Raising a lower bound a few operators at a time: 4 electrons in 4 orbitals of the anion [CH-]=C=N

The anion C₂H₂N⁻ (SMILES [CH-]=C=N, with its heavy atoms numbered from the left). Bond lengths in Å: C1–C2 1.24; C2–N 1.29. We keep 4 electrons in 4 localized RHF/6-31G* orbitals, and freeze the other 18. Filled in the mean field: 1 = σ(C1–C2), 2 = π(C1–C2). Empty: 3 = π*(C1–C2–N), 4 = σ*(C1–C2).

Let a_p and b_p remove an up and a down electron from orbital p, and E_pq = a_p†a_q + b_p†b_q. Then H = Σ h_pq E_pq + ½ Σ (pq|rs) (E_pq E_rs − δ_qr E_ps) is defined by these rounded integrals, with h_pq = h_qp and (pq|rs) = (qp|rs) = (rs|pq). Any others are set to zero. That can drop small repulsion integrals. With that and the rounding, this H is only a model of the active space. Energies are in millihartree.
h11 = −2414, h22 = −1566, h33 = −1069, h44 = −859, h12 = 14, h13 = 25, h14 = −71, h23 = −59, h24 = −53, h34 = 52
(11|11) = 753, (11|22) = 506, (11|33) = 503, (11|44) = 698, (22|22) = 494, (22|33) = 415, (22|44) = 509, (33|33) = 510, (33|44) = 506, (44|44) = 709
(12|12) = 70, (13|13) = 34, (14|14) = 128, (23|23) = 92, (24|24) = 40, (34|34) = 39
(11|12) = −29, (11|13) = −21, (11|23) = −4, (11|24) = 36, (11|34) = 35, (22|12) = 16, (22|13) = 18, (22|14) = 34, (22|23) = 62, (22|24) = 7, (22|34) = 8, (33|12) = −2, (33|13) = −19, (33|14) = −46, (33|23) = −41, (33|24) = 30, (33|34) = 26, (44|12) = −37, (44|13) = −9, (44|14) = 9, (44|23) = 5, (44|24) = 23, (44|34) = 18
(12|13) = −5, (12|14) = 26, (12|23) = 40, (12|24) = −3, (12|34) = 35, (13|14) = 19, (13|23) = 18, (13|24) = 13, (13|34) = −20, (14|23) = 72, (14|24) = −32, (23|24) = −24, (23|34) = 7, (24|34) = 2

E₀ is the lowest energy of this finite-basis H for 4 electrons with total spin 0. ⟨H⟩ is linear in the moments γ_pq = ⟨E_pq⟩ and Γ(pq|rs) = ⟨E_pq E_rs⟩ − δ_qr γ_ps, the spin-free one- and two-electron reduced density matrices (RDMs). As H is real, we can take the state to be real, with γ_pq = γ_qp and Γ(pq|rs) = Γ(rs|pq) = Γ(qp|sr). Minimizing ⟨H⟩ over all values of the moments that meet a chosen set of necessary conditions is a semidefinite program, and gives a lower bound (the variational 2-RDM method, or bootstrap).

Our operators are the excitations E_pq, the triplet excitations M_pq = √6 b_p†a_q, the singlet pairs S_pq = b_q a_p + b_p a_q, the triplet pairs T_pq = √6 a_q a_p, the hole pairs S† and T†, and c_p = √2 a_p and c†. The square roots only clear fractions. Averaging a state over all directions of its spin leaves γ and Γ unchanged, so we always do so, for trial states too. Then γ and Γ determine the averages of our operators' products. Normal ordering gives
⟨E_pq†E_rs⟩ = δ_pr γ_qs + Γ(qp|rs)
⟨M_pq†M_rs⟩ = 3δ_pr γ_qs − Γ(qp|rs) − 2Γ(qs|rp)
⟨S_pq†S_rs⟩ = Γ(pr|qs) + Γ(ps|qr)
For holes, add 2δ_pq w_rs + 2δ_rs w_pq − δ_ps w_rq − δ_rq w_ps to each Γ(pq|rs), where w = δ − γ.

The N-representability conditions that we impose are:
- Sum rules, two for the number of electrons and one for the total spin: Σ γ_pp = 4, Σ_r Γ(pq|rr) = 3γ_pq and Σ_r Γ(pr|rq) = 0.
- Box bounds: 0 ≤ γ_pp ≤ 2, 0 ≤ Γ(pp|qq) ≤ 4, and any other γ is within ±1 and Γ within ±2.
- ⟨A†A⟩ ≥ 0 for each single operator A above.
- The square O†O has ⟨O†O⟩ ≥ 0 for every real combination O of the operators in a chosen basis, so that their moment matrix ⟨A†B⟩ is positive semidefinite. It has a block for each type of operator, and the constant 1 counts as type E. Complete blocks give the P (S, T), Q (S†, T†) and G (E, M) conditions.

This H is small enough to diagonalize, so we do that first. To make a trial state, we take the main kets of the exact lowest state, and optimize and round their amplitudes. This trial state, which we don't normalize, gives an upper bound. In its kets, pq creates the singlet pair a_p†b_q† + a_q†b_p†, and pp creates a_p†b_p†.
ψ = 200|11 22⟩ − 18|11 33⟩ − 8|22 44⟩ − 5|11 23⟩ + 5|11 34⟩ − 4|11 44⟩ − 4|14 23⟩ − 3|12 44⟩ − 3|22 33⟩ + 2|12 34⟩ − |14 33⟩ − |22 34⟩
Its energy is U ≈ −4853.174, and its correlation energy, counted from its first ket, is 24. The orbitals hold 1.99, 1.98, 0.02 and 0.01 electrons. By the gap we mean U minus the lower bound, and by a gain or loss a rise or fall of the lower bound. We also solve with complete blocks beforehand, and use that bound and E₀ to judge our progress and decide when to stop.

We start from 16 operators, and add 10 by a quick search that, after each solve, takes the candidate with the highest estimated gain per operator. That gives this basis:
Complete blocks: S, T
Block E: E14, E23, E32, E41
Block S†: all but S24†, S33†, S34† and S44†
The bound is then −4867.16.

At each step we look for single operators or small groups that would rule out the current minimizer, and shortlist them, mainly by cheap estimates that use ψ. We try each candidate by solving again, and keep the one that raises the bound most per operator. Those that we show or work through are picked afterwards: the winner, and a sample that favours large gains and violations. Choices are made before rounding, and ties or very near ties are broken arbitrarily. Gains, losses and computed bounds follow from the rounded gaps, so a very small gain or loss shows as zero. Moments, matrix entries, weights and other diagnostics are each rounded from unrounded values, so they can disagree in the last digits, or show as zero when small. Numbers are computed in floating point unless they are called proved. Proved bounds are rounded outwards, and the windows between them come from the printed numbers, as do percentages. By the minimizer we mean the optimal moments, taken near their analytic centre if they aren't unique.

The dual solution is a certificate: it writes ⟨H⟩ as the bound plus nonnegative terms, such as weighted squares. A term's slack is its value in ψ, so the slacks add up to the gap and show where the bound, or ψ, falls short. In a tight certificate, an operator's square can therefore have a large weight only if the operator nearly annihilates ψ. A certificate's split into squares isn't unique, so squares that we quote in different places can come from different splits. If a square averages to −v at the minimizer, forcing it up to zero should raise the bound by about kv²/2, where k is its stiffness. A new operator often gains more than that, since it allows other squares too. One extra solve gives the stiffness of every square: 1/k = gᵀ(∇²Φ)⁻¹g, where g is the gradient of that average with respect to the independent moments, and Φ = −μ Σ log det is the interior-point solver's barrier, summed over the blocks and scalar inequalities, at the central path's point with μ = gap/200.

Step 1. The gap is 13.99. We try 22 candidates, and show 8.
Terms with most slack, taking at most one from each block: the square of S24 + 0.49 S33 + 0.48 S34 + 0.21 S44 + … with weight 171 has 4.8; the square of E14 + 0.22 E23 + 0.1 E32 + 0.07 E41 with weight 499 has 1.9.
(a) The minimizer has Γ(12|14) = −0.093 (0.00 in ψ; coefficient 52 in ⟨H⟩, counting every term with this moment), γ11 = 1.984, γ22 = 1.97, γ44 = 0.02, Γ(11|11) = 1.98, Γ(22|44) = 0.02 and Γ(24|42) = −0.01. For O = S11† + S24†,
⟨O†O⟩ = [4 − 4γ11 + 2Γ(11|11)] + [2 − γ22 − γ44 + Γ(22|44) + Γ(24|42)] + 4Γ(12|14) = 0.02 + 0.02 − 0.37 = −0.33, against 0.025 in ψ.
Adding S24† would give the enlarged matrix the lowest eigenvalue −0.16, whose eigenvector's square has stiffness 180, which suggests a gain of 2.3. It gains 2.36.
(b) The minimizer has Γ(12|12) = −0.019 (0.004 in ψ; coefficient 70 in ⟨H⟩), Γ(13|13) = −0.096 (−0.03 in ψ; coefficient 34 in ⟨H⟩), Γ(23|23) = −0.216 (−0.18 in ψ; coefficient 92 in ⟨H⟩), γ22 = 1.967, γ33 = 0.03, Γ(11|11) = 1.984, Γ(22|22) = 1.962 and Γ(33|33) = 0.03. For O = S22† + 0.9 S11† + 0.2 S33†,
⟨O†O⟩ = [4 − 4γ22 + 2Γ(22|22)] + 0.81[4 − 4γ11 + 2Γ(11|11)] + 0.04[4 − 4γ33 + 2Γ(33|33)] + 3.6Γ(12|12) + 0.8Γ(23|23) + 0.72Γ(13|13) = 0.056 + 0.026 + 0.158 − 0.068 − 0.173 − 0.069 = −0.070, against 0.053 in ψ.
Adding S33† would give eigenvalue −0.055 and stiffness 2400, so we expect 3.6. It gains 2.39.
Gains from other candidates: E13 → 1.48; E21 → 2.32; E24 → 0.74; E42 → 1.18; M12, M21 and M41 → 0.54; M14 and M21 → 1.62.
We keep S33†, which puts a singlet pair into π*(C1–C2–N). To see why S22† and S33† go together, note that S22†|11 33⟩ = S33†|11 22⟩. These kets have amplitudes −18 and 200 in ψ, so they cancel in S22† + 0.09 S33†. Its square averages to 0.0068 in ψ, against 0.039 for S22† alone. The new certificate has S33† in the square of S22† + 0.87 S12† + 0.55 S11† + 0.12 S33† + …, with weight 43, and its cross terms with S33† supply 21 of the coefficient 92 of Γ(23|23) in ⟨H⟩.

Step 2. The gap is 11.60. We try 22 candidates, and show 8.
(a) The minimizer has Γ(12|14) = −0.077 (0.00 in ψ; coefficient 52 in ⟨H⟩), γ11 = 1.985, γ22 = 1.97, γ44 = 0.02, Γ(11|11) = 1.98, Γ(22|44) = 0.02 and Γ(24|42) = −0.01. For O = S11† + S24†,
⟨O†O⟩ = [4 − 4γ11 + 2Γ(11|11)] + [2 − γ22 − γ44 + Γ(22|44) + Γ(24|42)] + 4Γ(12|14) = 0.02 + 0.02 − 0.31 = −0.27, against 0.025 in ψ.
Adding S24† would give eigenvalue −0.14 and stiffness 200, so we expect 2.0. It gains 2.24.
(b) The minimizer has Γ(11|22) = 3.93, Γ(11|44) = 0.00, Γ(12|21) = −1.96 and Γ(14|41) = 0.00. For O = M14 − M21,
⟨O†O⟩ = [3γ44 − 2Γ(11|44) − Γ(14|41)] + [3γ11 − 2Γ(11|22) − Γ(12|21)] + 6Γ(12|14) = 0.06 + 0.06 − 0.46 = −0.34, against 0.074 in ψ.
Adding M14 and M21 would give eigenvalue −0.19 and stiffness 81, so we expect 1.5. They gain 1.33.
(c) For O = E14 + 0.9 E21,
⟨O†O⟩ = [γ44 + Γ(14|41)] + 0.81[γ11 + Γ(12|21)] + 1.8Γ(12|14) = 0.020 + 0.020 − 0.139 = −0.099, against 0.028 in ψ.
Adding E21 would give eigenvalue −0.065 and stiffness 680, so we expect 1.4. It gains 1.91.
Gains from other candidates: E11 → 0.47; E44 → 0.26; M11, M32 and M33 → 0.19; S34† → 0.49; S44† → 0.29.
We keep S24†, which puts a singlet pair into π(C1–C2) and σ*(C1–C2). Since S24† puts an electron into the nearly full π(C1–C2), it nearly annihilates ψ, and its square averages to only 0.019 there. The new certificate has S24† in the square of S24† − 0.98 S23† + 0.52 S12† + 0.43 S11† + …, with weight 27, and its cross terms with S24† supply 47 of the coefficient 52 of Γ(12|14) in ⟨H⟩.

Step 3. The gap is 9.36. We try 22 candidates, and show 8.
Terms with most slack: the square of S34 + 0.51 S33 + 0.27 S24 + 0.21 S44 + … with weight 174 has 1.6; the square of E14 + 0.21 E23 + 0.09 E32 + 0.07 E41 with weight 554 has 1.6.
(a) The minimizer has Γ(24|42) = −0.013 (−0.006 in ψ; coefficient 40 in ⟨H⟩) and Γ(24|24) = −0.070 (−0.039 in ψ; coefficient 40 in ⟨H⟩). For A = E24, B = E23, C = E32 and D = E42,
⟨A†A⟩ = γ44 + Γ(24|42) = 0.0005
⟨A†B⟩ = γ34 + Γ(23|42) = −0.0021, ⟨B†B⟩ = γ33 + Γ(23|32) = 0.029
⟨A†C⟩ = Γ(23|24) = 0.063, ⟨B†C⟩ = Γ(23|23) = −0.19, ⟨C†C⟩ = γ22 + Γ(23|32) = 1.98
⟨A†D⟩ = Γ(24|24) = −0.070, ⟨B†D⟩ = Γ(23|24) = 0.06, ⟨C†D⟩ = Γ(23|42) = 0.00, ⟨D†D⟩ = γ22 + Γ(24|42) = 1.96
So O = A − 0.4B − 0.07C + 0.05D has ⟨O†O⟩ = −0.0074, against 0.0041 in ψ.
Adding E24 and E42 would give eigenvalue −0.018 and stiffness 8500, so we expect 1.4. They gain 2.45, and separately they gain 1.17 and 1.12.
(b) The minimizer has Γ(13|14) = −0.06 (−0.01 in ψ; coefficient 38 in ⟨H⟩) and Γ(12|12) = 0.009 (0.004 in ψ; coefficient 70 in ⟨H⟩). For A = S11†, B = S22† and C = S34†,
⟨A†A⟩ = 4 − 4γ11 + 2Γ(11|11) = 0.019
⟨A†B⟩ = 2Γ(12|12) = 0.0188, ⟨B†B⟩ = 4 − 4γ22 + 2Γ(22|22) = 0.044
⟨A†C⟩ = 2Γ(13|14) = −0.129, ⟨B†C⟩ = 2Γ(23|24) = 0.126, ⟨C†C⟩ = 2 − γ33 − γ44 + Γ(33|44) + Γ(34|43) = 1.97
So O = A − 0.6B + 0.1C has ⟨O†O⟩ = −0.0089, against 0.016 in ψ.
Adding S34† would give eigenvalue −0.012 and stiffness 2200, so we expect 0.16. It gains 0.22.
Gains from other candidates: E13, E24 and E31 → 1.97; E13, E24 and E42 → 2.75; E24 → 1.17; E33 → 1.09; E42 → 1.12; M11, M22 and M32 → 0.68.
We keep E24 and E42.

Step 4. The gap is 6.91. We try 22 candidates, and show 13.
Slack in each block or other part of the certificate, leaving out any that rounds to zero: E 1.1, S 2.4, S† 1.6, T 1.8.
Terms with most slack: the square of S34 + 0.73 S44 + 0.69 S33 + 0.49 S24 + … with weight 114 has 1.4; the square of E14 + 0.28 E23 − 0.24 E24 + 0.1 E32 + … with weight 490 has 1.0.
(a) The minimizer has Γ(14|33) = 0.018 (0.004 in ψ; coefficient −92 in ⟨H⟩) and Γ(14|14) = −0.110 (−0.079 in ψ; coefficient 128 in ⟨H⟩). For A = E14, B = E33, C = E41 and D = E32,
⟨A†A⟩ = γ44 + Γ(14|41) = 0.0144
⟨A†B⟩ = Γ(14|33) = 0.0185, ⟨B†B⟩ = γ33 + Γ(33|33) = 0.054
⟨A†C⟩ = Γ(14|14) = −0.110, ⟨B†C⟩ = Γ(14|33) = 0.018, ⟨C†C⟩ = γ11 + Γ(14|41) = 1.99
⟨A†D⟩ = Γ(14|23) = −0.125, ⟨B†D⟩ = γ23 + Γ(23|33) = −0.068, ⟨C†D⟩ = Γ(14|32) = 0.02, ⟨D†D⟩ = γ22 + Γ(23|32) = 1.97
So O = A − 0.3B + 0.06C + 0.05D has ⟨O†O⟩ = −0.0039, against 0.0036 in ψ.
Adding E33 would give eigenvalue −0.0043 and stiffness 82000, so we expect 0.76. It gains 1.28.
(b) The minimizer has Γ(24|43) = −0.0061 (0.000 in ψ; coefficient 4 in ⟨H⟩), Γ(24|42) = −0.0086 (−0.0062 in ψ; coefficient 40 in ⟨H⟩), Γ(14|43) = −0.0043 (0.000 in ψ; coefficient 0 in ⟨H⟩), γ44 = 0.0121, Γ(14|41) = 0.002, Γ(14|42) = −0.0055 and Γ(34|43) = −0.002. For O = E24 + 0.6 E34 + 0.5 E14,
⟨O†O⟩ = [γ44 + Γ(24|42)] + 0.36[γ44 + Γ(34|43)] + 0.25[γ44 + Γ(14|41)] + 1.2Γ(24|43) + Γ(14|42) + 0.6Γ(14|43) = 0.0035 + 0.0036 + 0.0035 − 0.0073 − 0.0055 − 0.0026 = −0.0048, against 0.0036 in ψ.
Adding E34 would give eigenvalue −0.0038 and stiffness 140000, so we expect 1.0. It gains 0.74.
Gains from other candidates: the constant → 0.42; E12 → 0.12; E13 → 0.30; E13, E22 and E31 → 1.51; E13, E22 and E33 → 2.51; E22 → 0.54; E31 → 0.43; M12, M34 and M43 → 0.01; M13, M34 and M43 → 0.03; S34† → 0.07; S44† → 0.45.
We keep E33, which counts the electrons in π*(C1–C2–N). The new certificate has E33 in the square of E14 + 0.28 E23 − 0.17 E24 − 0.11 E33 + 0.09 E32 + …, with weight 532, and its cross terms with E33 supply −42 of the coefficient −82 of Γ(23|33) in ⟨H⟩.

Step 5. The gap is 5.63. We try 22 candidates.
The off-diagonal moments that lower the minimizer's energy most, relative to ψ, are Γ(22|23) = −0.09 (−0.05 in ψ; coefficient 124 in ⟨H⟩), Γ(14|23) = −0.128 (−0.098 in ψ; coefficient 144 in ⟨H⟩), Γ(14|22) = −0.05 (0.00 in ψ; coefficient 68 in ⟨H⟩) and Γ(14|14) = −0.102 (−0.079 in ψ; coefficient 128 in ⟨H⟩).
As a check, we then solve for each operator not yet in block E, with these gains: the constant → 0.56; E11 → 0.54; E12 → 0.08; E13 → 0.40; E21 → 0.10; E22 → 0.58; E31 → 0.52; E34 → 0.04; E43 → 0.00; E44 → 0.00.
And for each not yet in block S†: S34† → 0.09; S44† → 0.43.
The best of these is also the best of our candidates. We keep E22, which counts the electrons in π(C1–C2).

Step 6. The gap is 5.05. We try 18 candidates, and show 10.
Terms with most slack: the square of S34 + 0.6 S44 + 0.58 S33 + 0.17 S24 + … with weight 149 has 1.1; the square of T23 + 0.89 T24 + 0.61 T13 + 0.21 T14 + … with weight 85 has 0.8.
add | lowest eigenvector of the enlarged matrix | eigenvalue −v | eigenvector's square in ψ | k | kv²/2 | gain
E11 | 0.8 E24 − 0.4 E14 − 0.2 E22 + 0.2 E11 + … | −0.0013 | 0.0015 | 70000 | 0.06 | 0.15
E12 | 0.6 E24 − 0.6 E14 − 0.4 E12 − 0.3 E23 + … | −0.0018 | 0.0017 | 58000 | 0.09 | 0.28
E13 | 0.7 E13 + 0.6 E14 + 0.3 E23 − 0.09 E24 + … | −0.0056 | 0.0020 | 13000 | 0.20 | 0.65
E13, E31 | 0.7 E13 + 0.6 E14 + 0.3 E23 − 0.2 E24 + … | −0.010 | 0.0038 | 8100 | 0.41 | 1.10
E31 | 0.7 E14 − 0.5 E24 + 0.4 E23 + 0.03 E31 + … | −0.0015 | 0.0015 | 130000 | 0.15 | 0.38
M12, M14, M21 | 0.8 M12 − 0.5 M14 + 0.3 M21 | −0.00089 | 0.012 | 3500 | <0.01 | 0.00
M12, M14, M41 | 0.9 M14 − 0.4 M12 − 0.05 M41 | −0.0024 | 0.0050 | 8200 | 0.02 | 0.03
M13, M31, M42 | M13 − 0.04 M31 − 0.03 M42 | −0.0033 | 0.0047 | 5000 | 0.03 | 0.03
S34† | 0.7 S11† + 0.5 S12† + 0.3 S24† + 0.05 S34† + … | −0.0037 | 0.0065 | 22000 | 0.15 | 0.21
S44† | 0.9 S11† + 0.3 S22† + 0.1 S13† + 0.06 S44† + … | −0.011 | 0.0041 | 13000 | 0.79 | 0.53
We keep E13, which moves an electron from π*(C1–C2–N) to σ(C1–C2). Since E13 puts an electron into the nearly full σ(C1–C2), it nearly annihilates ψ, and its square averages to only 0.0007 there. The new certificate has E13 in the square of E14 + 0.39 E13 + 0.27 E24 + 0.05 E41 + …, with weight 324, and its cross terms with E13 supply 13 of the coefficient 38 of Γ(13|14) in ⟨H⟩.

Step 7. The gap is 4.40. We try 22 candidates, and show 9.
Slack by part: E 0.67, S 1.41, S† 1.03, T 1.29.
(a) The minimizer has γ24 = 0.002 (−0.001 in ψ; coefficient −106 in ⟨H⟩) and Γ(14|14) = −0.108 (−0.079 in ψ; coefficient 128 in ⟨H⟩). For A = M14, B = M12 and C = M41,
⟨A†A⟩ = 3γ44 − 2Γ(11|44) − Γ(14|41) = 0.0189
⟨A†B⟩ = 3γ24 − 2Γ(11|24) − Γ(12|41) = 0.0076, ⟨B†B⟩ = 3γ22 − 2Γ(11|22) − Γ(12|21) = 0.011
⟨A†C⟩ = −3Γ(14|14) = 0.324, ⟨B†C⟩ = −3Γ(12|14) = 0.012, ⟨C†C⟩ = 3γ11 − 2Γ(11|44) − Γ(14|41) = 5.96
So O = A − 0.5B − 0.05C has ⟨O†O⟩ = −0.0029, against 0.0062 in ψ.
Adding M12, M14 and M41 would give eigenvalue −0.0023 and stiffness 5600, so we expect 0.01. They gain 0.02.
(b) The minimizer has Γ(13|13) = −0.09 (−0.03 in ψ; coefficient 34 in ⟨H⟩) and Γ(14|14) = −0.108 (−0.079 in ψ; coefficient 128 in ⟨H⟩). For A = S11†, B = S22†, C = S33† and D = S44†,
⟨A†A⟩ = 4 − 4γ11 + 2Γ(11|11) = 0.013
⟨A†B⟩ = 2Γ(12|12) = 0.012, ⟨B†B⟩ = 4 − 4γ22 + 2Γ(22|22) = 0.048
⟨A†C⟩ = 2Γ(13|13) = −0.175, ⟨B†C⟩ = 2Γ(23|23) = −0.38, ⟨C†C⟩ = 4 − 4γ33 + 2Γ(33|33) = 3.95
⟨A†D⟩ = 2Γ(14|14) = −0.216, ⟨B†D⟩ = 2Γ(24|24) = −0.10, ⟨C†D⟩ = 2Γ(34|34) = 0.02, ⟨D†D⟩ = 4 − 4γ44 + 2Γ(44|44) = 3.97
So O = A + 0.5B + 0.1C + 0.07D has ⟨O†O⟩ = −0.014, against 0.0088 in ψ.
Adding S44† would give eigenvalue −0.013 and stiffness 15000, so we expect 1.3. It gains 0.72.
Gains from other candidates: E12 → 0.15; E12 and E43 → 0.37; E21 → 0.16; E31 → 0.45; M12, M34 and M43 → 0.01; M22 and M33 → 0.00; M22, M34 and M43 → 0.01.
We keep S44†, which puts a singlet pair into σ*(C1–C2). Note that S11†|22 44⟩ = S44†|11 22⟩. These kets have amplitudes −8 and 200 in ψ, so they cancel in S11† + 0.04 S44†. Its square averages to 0.0011 in ψ, against 0.0074 for S11† alone. The new certificate has S44† in the square of S11† + 0.26 S22† − 0.2 S14† + 0.06 S44† + …, with weight 68.

Step 8. The gap is 3.68. We try 20 candidates, and show 6.
Terms with most slack: the square of S34 + 0.71 S33 + 0.43 S44 − 0.11 S23 + … with weight 130 has 0.7; the square of T23 − 0.71 T14 − 0.57 T24 − 0.39 T13 + … with weight 92 has 0.7.
Off the diagonal, the energy is lowered most by Γ(14|14) = −0.099 (−0.079 in ψ; coefficient 128 in ⟨H⟩), Γ(13|13) = −0.07 (−0.03 in ψ; coefficient 34 in ⟨H⟩) and Γ(23|23) = −0.191 (−0.177 in ψ; coefficient 92 in ⟨H⟩).
add | eigenvector | −v | in ψ | k | kv²/2 | gain
E12 | 0.7 E23 + 0.5 E14 − 0.4 E13 + 0.3 E12 + … | −0.00047 | 0.00089 | 160000 | 0.02 | 0.05
E12, E34, E43 | 0.8 E12 + 0.5 E43 − 0.3 E34 + 0.1 E14 + … | −0.0050 | 0.0020 | 49000 | 0.61 | 0.71
E21, E34 | 0.7 E34 + 0.5 E21 + 0.4 E14 + 0.3 E13 + … | −0.0027 | 0.0019 | 56000 | 0.20 | 0.40
E31 | 0.8 E13 + 0.4 E14 + 0.3 E23 + 0.04 E31 + … | −0.0025 | 0.0024 | 82000 | 0.26 | 0.46
M11, M44 | 0.9 M11 + 0.5 M44 | −0.0018 | 0.0040 | 13000 | 0.02 | 0.02
S34† | 0.9 S12† + 0.2 S11† + 0.2 S14† + 0.06 S34† + … | −0.0043 | 0.0017 | 26000 | 0.24 | 0.30
We keep E31, which moves an electron from σ(C1–C2) to π*(C1–C2–N).

Step 9. The gap is 3.22. We try 19 candidates, and show 13.
(a) The minimizer has Γ(13|24) = −0.007 (0.019 in ψ; coefficient 26 in ⟨H⟩). For A = S12†, B = S34† and C = S44†,
⟨A†A⟩ = 2 − γ11 − γ22 + Γ(11|22) + Γ(12|21) = 0.0042
⟨A†B⟩ = Γ(13|24) + Γ(14|23) = −0.105, ⟨B†B⟩ = 2 − γ33 − γ44 + Γ(33|44) + Γ(34|43) = 1.97
⟨A†C⟩ = 2Γ(14|24) = 0.066, ⟨B†C⟩ = −2γ34 + 2Γ(34|44) = 0.01, ⟨C†C⟩ = 4 − 4γ44 + 2Γ(44|44) = 3.98
So O = A + 0.05B − 0.02C has ⟨O†O⟩ = −0.0024, against 0.00038 in ψ.
Adding S34† would give eigenvalue −0.0037 and stiffness 31000, so we expect 0.21. It gains 0.26.
(b) The minimizer has Γ(12|43) = 0.001 (−0.002 in ψ; coefficient 70 in ⟨H⟩) and Γ(12|34) = −0.0145 (−0.0117 in ψ; coefficient 70 in ⟨H⟩). For A = E12, B = E34, C = E43 and D = E21,
⟨A†A⟩ = γ22 + Γ(12|21) = 0.006
⟨A†B⟩ = Γ(12|43) = 0.001, ⟨B†B⟩ = γ44 + Γ(34|43) = 0.009
⟨A†C⟩ = Γ(12|34) = −0.014, ⟨B†C⟩ = Γ(34|34) = 0.007, ⟨C†C⟩ = γ33 + Γ(34|43) = 0.024
⟨A†D⟩ = Γ(12|12) = 0.006, ⟨B†D⟩ = Γ(12|34) = −0.014, ⟨C†D⟩ = Γ(12|43) = 0.001, ⟨D†D⟩ = γ11 + Γ(12|21) = 0.024
So O = A − 0.8B + 0.7C − 0.6D has ⟨O†O⟩ = −0.018, against 0.0033 in ψ.
Adding E12, E21, E34 and E43 would give eigenvalue −0.0094 and stiffness 21000, so we expect 0.93. They gain 1.05.
Gains from other candidates: the constant → 0.02; E11 → 0.04; E12 → 0.06; E12, E21 and E43 → 0.73; E12, E34 and E43 → 0.78; E21 and E34 → 0.32; E43 → 0.01; M11 and M44 → 0.04; M12, M21, M34 and M43 → 0.07; M22 and M32 → 0.00; M22 and M33 → 0.05.
We keep E12, E21, E34 and E43.

Step 10. The gap is 2.173. We try 9 candidates, and show 6.
Slack by part: E 0.62, S 0.78, S† 0.48, T 0.29.
Terms with most slack: the square of S24 − 0.48 S34 + 0.44 S23 − 0.19 S13 + … with weight 95 has 0.42; the square of E14 + 0.47 E23 + 0.33 E13 + 0.19 E12 + … with weight 418 has 0.33.
(a) The minimizer has Γ(13|24) = −0.02 (0.02 in ψ; coefficient 26 in ⟨H⟩). For A = S12†, B = S34† and C = S44†,
⟨A†A⟩ = 2 − γ11 − γ22 + Γ(11|22) + Γ(12|21) = 0.00783
⟨A†B⟩ = Γ(13|24) + Γ(14|23) = −0.1176, ⟨B†B⟩ = 2 − γ33 − γ44 + Γ(33|44) + Γ(34|43) = 1.98
⟨A†C⟩ = 2Γ(14|24) = 0.069, ⟨B†C⟩ = −2γ34 + 2Γ(34|44) = 0.01, ⟨C†C⟩ = 4 − 4γ44 + 2Γ(44|44) = 3.97
So O = A + 0.06B − 0.02C has ⟨O†O⟩ = −0.00035, against 0.0010 in ψ.
Adding S34† would give eigenvalue −0.0016 and stiffness 26000, so we expect 0.033. It gains 0.065.
(b) The minimizer has Γ(13|24) = −0.02 (0.02 in ψ; coefficient 26 in ⟨H⟩). For A = M14, B = M23, C = M32 and D = M41,
⟨A†A⟩ = 3γ44 − 2Γ(11|44) − Γ(14|41) = 0.018
⟨A†B⟩ = −2Γ(12|34) − Γ(14|32) = 0.0066, ⟨B†B⟩ = 3γ33 − 2Γ(22|33) − Γ(23|32) = 0.062
⟨A†C⟩ = −2Γ(13|24) − Γ(14|23) = 0.135, ⟨B†C⟩ = −3Γ(23|23) = 0.564, ⟨C†C⟩ = 3γ22 − 2Γ(22|33) − Γ(23|32) = 5.91
⟨A†D⟩ = −3Γ(14|14) = 0.276, ⟨B†D⟩ = −2Γ(13|24) − Γ(14|23) = 0.135, ⟨C†D⟩ = −2Γ(12|34) − Γ(14|32) = 0.01, ⟨D†D⟩ = 3γ11 − 2Γ(11|44) − Γ(14|41) = 5.96
So O = A + 0.9B − 0.1C − 0.07D has ⟨O†O⟩ = −0.016, against 0.012 in ψ.
Adding M14, M23, M32 and M41 would give eigenvalue −0.0086 and stiffness 7500, so we expect 0.28. They gain 0.298.
Gains from other candidates: the constant → 0.072; E11 and E44 → 0.097; E44 → 0.029; M21, M31, M34 and M44 → 0.054.
We keep M14, M23, M32 and M41. Note that M14|22 44⟩ = −M41|11 22⟩. These kets have amplitudes −8 and 200 in ψ, so they cancel in M14 − 0.04 M41. Its square averages to 0.0022 in ψ, against 0.012 for M14 alone. The new certificate has M41 in the square of M14 + 0.67 M23 − 0.08 M32 − 0.05 M41, with weight 45, and its cross terms with M41 supply 6.5 of the coefficient 26 of Γ(13|24) in ⟨H⟩.

Step 11. The gap is 1.875. We try 18 candidates, and show 8.
Off the diagonal, the energy is lowered most by Γ(14|23) = −0.107 (−0.098 in ψ; coefficient 144 in ⟨H⟩), γ14 = 0.012 (0.003 in ψ; coefficient −142 in ⟨H⟩) and Γ(13|23) = −0.024 (0.000 in ψ; coefficient 36 in ⟨H⟩).
add | eigenvector | −v | in ψ | k | kv²/2 | gain
1 | 0.4 E24 + 0.3 E22 + 0.3 E13 − 0.7 + … | −0.00053 | 0.00037 | 300000 | 0.042 | 0.060
M13 | 0.7 M14 + 0.6 M23 + 0.5 M13 − 0.07 M32 + … | −0.0056 | 0.0030 | 23000 | 0.36 | 0.345
M13, M24, M42 | 0.7 M14 + 0.6 M23 − 0.4 M24 + 0.3 M13 + … | −0.011 | 0.0018 | 12000 | 0.73 | 0.691
M24 | 0.8 M14 + 0.5 M23 − 0.3 M24 − 0.07 M32 + … | −0.0015 | 0.0069 | 41000 | 0.046 | 0.067
M24, M42 | 0.7 M14 + 0.6 M23 − 0.4 M24 − 0.08 M32 + … | −0.0095 | 0.0017 | 18000 | 0.81 | 0.623
M33 | 0.8 M14 + 0.6 M23 + 0.2 M33 − 0.06 M32 + … | −0.00072 | 0.0052 | 53000 | 0.014 | 0.027
M42 | 0.7 M14 + 0.7 M23 − 0.08 M32 + 0.03 M42 + … | −0.0063 | 0.0013 | 42000 | 0.83 | 0.443
S34† | 0.7 S12† − 0.5 S22† − 0.3 S13† + 0.07 S34† + … | −0.0010 | 0.0012 | 22000 | 0.011 | 0.020
We keep M42, which moves an electron from π(C1–C2) to σ*(C1–C2) and flips its spin.

Step 12. The gap is 1.432. We try 17 candidates, and show 6.
Slack by part: E 0.69, M 0.06, S 0.17, S† 0.42, T 0.09.
Terms with most slack: the square of E14 + 0.43 E23 + 0.3 E13 − 0.14 E24 + … with weight 486 has 0.38; the square of S13† − 0.88 S14† − 0.57 S12† − 0.44 S23† + … with weight 39 has 0.28; the square of S23 − 0.97 S33 + 0.55 S14 + 0.32 S24 + … with weight 27 has 0.11.
add | eigenvector | −v | in ψ | k | kv²/2 | gain
1 | 0.3 E33 + 0.3 E24 + 0.3 E22 − 0.6 + … | −0.00054 | 0.00058 | 220000 | 0.032 | 0.049
E44 | 0.6 E34 + 0.5 E23 + 0.4 E21 − 0.2 E44 + … | −0.00067 | 0.0010 | 93000 | 0.021 | 0.043
M21 | 0.8 M14 + 0.6 M23 − 0.07 M21 − 0.06 M32 + … | −0.00028 | 0.00079 | 350000 | 0.014 | 0.019
M22 | 0.7 M14 + 0.6 M23 − 0.4 M22 − 0.05 M32 + … | −0.0030 | 0.0016 | 12000 | 0.054 | 0.100
M24 | 0.7 M14 + 0.5 M23 − 0.5 M24 − 0.07 M32 + … | −0.0041 | 0.0013 | 15000 | 0.13 | 0.180
S34† | 0.6 S22† + 0.4 S23† + 0.4 S13† − 0.05 S34† + … | −0.00076 | 0.00094 | 13000 | 0.004 | 0.005
We keep M24, which moves an electron from σ*(C1–C2) to π(C1–C2) and flips its spin. The new certificate has M24 in the square of M14 + 0.63 M23 − 0.31 M24 − 0.08 M32 + …, with weight 65, and its cross terms with M24 supply −10 of the coefficient −48 of Γ(23|24) in ⟨H⟩.

With 19 operators added, the bound is −4854.426 and the gap is 1.252. We stop here, because little is left to gain in this way.

To judge what completing one block would gain, we can add up kv²/2 over the negative eigenvectors that it would have at the last minimizer:
block | lowest eigenvalue | Σ kv²/2 | gain
E | −0.0023 | 0.093 | 0.144
M | −0.0075 | 0.19 | 0.289
S† | −0.00057 | 0.004 | 0.005
T† | 0 | 0 | 0.000
Completing every block, which gives all of P, Q and G, would leave a gap of 0.858. Adding the T1 and T2 conditions as well, ⟨O†O + OO†⟩ ≥ 0 for every cubic O, would leave 0.451.

The sum-of-squares certificate for the conditions that we chose, rounded to rational numbers and verified in exact arithmetic, proves E₀ ≥ −4854.426. These are some of its main squares:
weight | operator | slack
646 | E14 + 0.18 E13 + 0.18 E23 − 0.15 E24 + … | 0.28
205 | E12 + 0.58 E43 − 0.39 E34 − 0.25 E21 + … | 0.20
135 | E23 + 0.3 E13 + 0.16 E34 + 0.09 E32 + … | 0.10
117 | S11† + 0.37 S22† − 0.11 S13† − 0.08 S14† + … | 0.07
80 | S44 + 0.41 S33 + 0.3 S34 + 0.11 S24 + … | 0.04
65 | M14 + 0.63 M23 − 0.31 M24 − 0.08 M32 + … | 0.05
Note that E23|11 33⟩ = E32|11 22⟩. These kets have amplitudes −18 and 200 in ψ, so they cancel in E23 + 0.09 E32. Its square averages to 0.0088 in ψ, against 0.025 for E23 alone.

With the trial state, we have proved −4854.426 ≤ E₀ ≤ −4853.173, a window of 1.253, or 5.2% of ψ's correlation energy. Our earlier diagonalization gave E₀ ≈ −4853.625, so the lower bound is off by 0.801 and the upper by 0.452.